Young-diagram inequalities for an SU(3) strip with four sites, one hexagon, one octagon and one pendant site per cell

For each n ∈ ℤ, the sites aₙ, bₙ, cₙ and dₙ have three states (colours), P swaps two sites, and

H = Σₙ [P(aₙ, bₙ) + P(aₙ, aₙ₊₁) + P(bₙ, cₙ) + P(cₙ, dₙ) + P(cₙ, cₙ₊₁)].

Bound the ground-state energy per cell, e, in exact rationals.

Bounds and percentage ranges are rounded outwards (lower ends down, upper ends up), but values after ≈ are rounded to the nearest. The gap and percentages come from the printed bounds.

Averaged over n, let x = ⟨P(aₙ, bₙ)⟩, y = ⟨P(aₙ, aₙ₊₁)⟩, z = ⟨P(bₙ, cₙ)⟩, u = ⟨P(cₙ, dₙ)⟩ and v = ⟨P(cₙ, cₙ₊₁)⟩, so that e = x + y + z + u + v. A block here is two groups of sites, with one coupling inside each and one between them. The sum P(A) of all swaps in a group equals Σ(column − row) over the boxes of its Young diagram, which has at most three rows and is written by row lengths. The swaps across are P(A; B) = P(A ∪ B) − P(A) − P(B), and α⊗β → γ gives the diagrams of A, B and A ∪ B. A block's lowest level is a linear inequality on the means, and a linear program combines these.

Single bonds give x ≥ −1, y ≥ −1, z ≥ −1, u ≥ −1 and v ≥ −1, so e ≥ −1 − 1 − 1 − 1 − 1 = −5. Such blocks of three gain nothing in x, y, z, u and v alone.

Blocks of four sites:
- P(a₁, b₂, a₃; a₂) is least for [21]⊗[1] → [211], at −2 − 0 = −2, so x + 2y ≥ −2 (the last optimum had −3).
- P(b₁, d₁, c₂; c₁) is least for [21]⊗[1] → [211], at −2 − 0 = −2, so z + u + v ≥ −2 (was −3).
Then e = (1/2)x + (1/2)(x + 2y) + (z + u + v) ≥ −1/2 − 1 − 2 = −7/2 = −3.5. An optimal point is x = −1, y = −1/2, z = −1, u = −1/2, v = −1/2. Such blocks of five or six gain nothing in x, y, z, u and v alone.

Bring in the uncoupled p = ⟨P(aₙ, cₙ)⟩, which must cancel in the end:
- P(a₁, b₂, c₂, a₃; a₂) is least for [22]⊗[1] → [221], at −2 − 0 = −2, tied with [31]⊗[1] → [311], so x + 2y + p ≥ −2.
- 2P(a₁, c₁; b₁) − P(a₁, c₁) is least for [11]⊗[1] → [111], at 2(−3 + 1) − (−1) = −3, tied with [2]⊗[1] → [21], so 2x + 2z − p ≥ −3.
- P(c₁, b₂, d₂, c₃; c₂) is least for [22]⊗[1] → [221], at −2 − 0 = −2, tied with [31]⊗[1] → [311], so z + u + 2v ≥ −2 (was −5/2).
Then e = (1/4)(x + 2y) + (1/4)(x + 2y + p) + (1/4)(2x + 2z − p) + (1/2)(z + u + 2v) + (1/2)u ≥ −1/2 − 1/2 − 3/4 − 1 − 1/2 = −13/4 = −3.25. An optimal point is x = −1, y = −1/2, z = −1/2, u = −1, v = −1/4, p = 0.

All two-group blocks of up to six among nine consecutive sites (ordered a₁, b₁, c₁, d₁, a₂, …), with 26 unknowns, give e ≥ −3.1943 from 12 inequalities, a separate certificate that is not printed. The uncoupled p was picked with hindsight, by trying subsets of the means in this program's certificate.

From above, take products of antisymmetrized blocks. A swap is −1 inside one, and between blocks its mean is the chance of equal colours. Periods of 1, 2 and 3 cells were searched.
- Single sites, repeated every two cells: give colour 1 to a₁, c₁, b₂, d₂ and colour 2 to b₁, d₁, a₂, c₂. Then x = 0, y = 0, z = 0, u = 0 and v = 0, so e ≤ 0.
- Pairs, repeated every two cells: antisymmetrize a₁b₁ in colours {1, 2}, c₁d₁ in colours {1, 3}, a₂b₂ in colours {1, 3} and c₂d₂ in colours {1, 2}. Then x = −1, y = 1/4, z = 1/4, u = −1 and v = 1/4, so e ≤ −5/4 = −1.25.
- Up to three sites, repeated every three cells: antisymmetrize a₁a₂a₃ in a singlet, b₁c₁d₁ in a singlet, b₂c₂d₂ in a singlet and b₃c₃d₃ in a singlet. Then x = 1/3, y = (−2×1 + 1/3)/3 = −5/9, z = −1, u = −1 and v = 1/3, so e ≤ −17/9 ≈ −1.8889.

Numerically, weighted clusters of 9 sites certify e ≥ −3.004 (0.3 s for the best cluster tried), and a matrix-product state of bond dimension 32 certifies e ≤ −2.510 (4 s). The gap between the rational bounds −3.1943 (from all two-group blocks) and −17/9 is 1.31, about 31% of the best upper bound's depth below the infinite-temperature energy of 5/3. By the numerical bounds, the rational lower bound's own error is 14 to 53% of that gap.

The matrix-product state has x = −0.439, y = −0.452, z = −0.769, u = −0.871, v = 0.021 and p = 0.276 (uncertified).

With coupling J on the v bonds, e = x + y + z + u + Jv. Leaving out the uncoupled pairs, the inequalities above give:

J | optimal x, y, z, u, v | e ≥
0 to 2 | −1, −1/2, −1, −1, 0 | −7/2
2 to 4 | −1, −1/2, 0, 0, −1 | −3/2 − J